Effective mass along ∇x from the ground state's density, in a body-centred tetragonal lattice with space group I4₁/amd

In the infinite continuum, H = −∇² + (∇²√ρ)/√ρ has ground state √ρ, where

ρ = 1 + 0.6 C₁
C₁ = cos 2x sin y sin z + cos x cos 2y cos z

The coordinates are the phases of the reciprocal basis vectors, in which ∇² = ∂x² + ∂y² + 0.75∂z². For small k along ∇x the lowest band is φ|k|². Bound φ = m/m*, which is also a mean-field condensate's superfluid fraction at this density.

Bounds are rounded outwards (lower ones down, upper ones up). Percentages come from the printed numbers.

For periodic u, the state √ρ exp(iκ(x + u)) has energy κ²J, where J = ⟨ρ|∇(x + u)|²⟩ is a mean over the cell. The best u is exact to order κ², so φ = min J. Subdividing the cell proves 0.15 ≤ ρ ≤ 1.85, so φ ≥ 0.15. By Cauchy–Schwarz, any conserved current also gives a lower bound. A uniform one gives φ ≥ 1/⟨1/ρ⟩ ≥ 0.88, and straight streamlines (Leggett) the mean of each line's harmonic mean, φ ≥ 0.89. At fixed x, ρ averages to 1, so no u(x) improves on φ ≤ 1.

Any u has a residual r = ∇·ρ∇(x + u), and correcting it would lower J by exactly ⟨r (−∇·ρ∇)⁻¹ r⟩. Replacing ρ there by its extremes puts the minimum between J − R/0.15 and J − R/1.85, where R = ⟨r (−∇²)⁻¹ r⟩. These 14 waves are needed, with −∇²f = tf:

wave | t | mean square
f₁ = sin 2x sin y sin z | 5.75 | 1/8
f₂ = sin x cos 2y cos z | 5.75 | 1/8
f₃ = sin 2x | 4 | 1/2
f₄ = sin x sin y sin 2z | 5 | 1/8
f₅ = sin 2x cos 2z | 7 | 1/4
f₆ = sin 3x sin y sin 2z | 13 | 1/8
f₇ = sin x sin 3y sin 2z | 13 | 1/8
f₈ = sin 4x | 16 | 1/2
f₉ = sin 4x cos 2z | 19 | 1/4
f₁₀ = sin 4x cos 2y | 20 | 1/4
f₁₁ = sin 2x cos 4y | 20 | 1/4
f₁₂ = sin 3x sin 3y sin 2z | 21 | 1/8
f₁₃ = sin 4x cos 2y cos 2z | 23 | 1/8
f₁₄ = sin 2x cos 4y cos 2z | 23 | 1/8

∇x·∇C₁ = −2 f₁ − f₂. So u = 0 has r = −1.2 f₁ − 0.6 f₂ and R = 1.2²×(1/8)/5.75 + 0.6²×(1/8)/5.75 ≈ 0.03913, giving 0.739 ≤ φ ≤ 0.979, which gains nothing from below. Next vary u in f₁ and f₂.

−∇·(C₁∇f₁) = −(5/16) f₄ − (13/16) f₆ + (13/16) f₇ + f₈ − (19/16) f₉ − (5/4) f₁₀ + (21/16) f₁₂ + (23/16) f₁₃
−∇·(C₁∇f₂) = (1/4) f₃ + (5/16) f₄ + (7/16) f₅ − (13/16) f₆ − (13/16) f₇ + (5/4) f₁₁ + (21/16) f₁₂ + (23/16) f₁₄

With coefficients c₁ and c₂, J = 1 + 0.3 c₁ + 0.15 c₂ + 0.71875 c₁² + 0.71875 c₂². Near its minimum, u = −0.21 f₁ − 0.1 f₂ has J ≈ 0.9609 and
r = 0.0075 f₁ − 0.025 f₂ + 0.015 f₃ − 0.020625 f₄ + 0.02625 f₅ − 0.151125 f₆ + 0.053625 f₇ + 0.126 f₈ − 0.149625 f₉ − 0.1575 f₁₀ + 0.075 f₁₁ + 0.244125 f₁₂ + 0.181125 f₁₃ + 0.08625 f₁₄.
Then R ≈ 0.00207 (its largest parts being 24% from f₈, 17% from f₁₂ and 15% from f₁₀), so 0.947 ≤ φ ≤ 0.960. The best u has the symmetry of ∇x·∇ρ, and all such waves up to a cutoff give:

symmetrized waves in u | J ≤ | φ ≥ | φ ≤ | width/(1 − φ) | time
5 with t ≤ 5.75 | 0.961 | 0.947 | 0.960 | 31% | 1 ms
12 with t ≤ 11.75 | 0.961 | 0.947 | 0.960 | 31% | 0.8 ms
29 with t ≤ 20 | 0.9593 | 0.9543 | 0.9589 | 11% | 6 ms
64 with t ≤ 35.75 | 0.95855 | 0.95767 | 0.95848 | 1.9% | 2 ms
146 with t ≤ 61.75 | 0.958395 | 0.958290 | 0.958387 | 0.23% | 8 ms
325 with t ≤ 103.75 | 0.9583735 | 0.9583649 | 0.9583728 | 0.019% | 17 ms
510 with t ≤ 143 | 0.9583719 | 0.9583697 | 0.9583718 | 0.0050% | 28 ms

So 1.0434363 ≤ m*/m ≤ 1.0434387. Second order in ρ − 1 gives 1 − 0.03913, which is provably too high, by about 6.0% of 1 − φ. Along ∇z, φ lies in [0.9876, 0.9877], so that direction is lighter.

Changing the modulation gives:

ρ | second order | certified φ
1 + 0.3 C₁ | 0.9902 | [0.9900, 0.9901]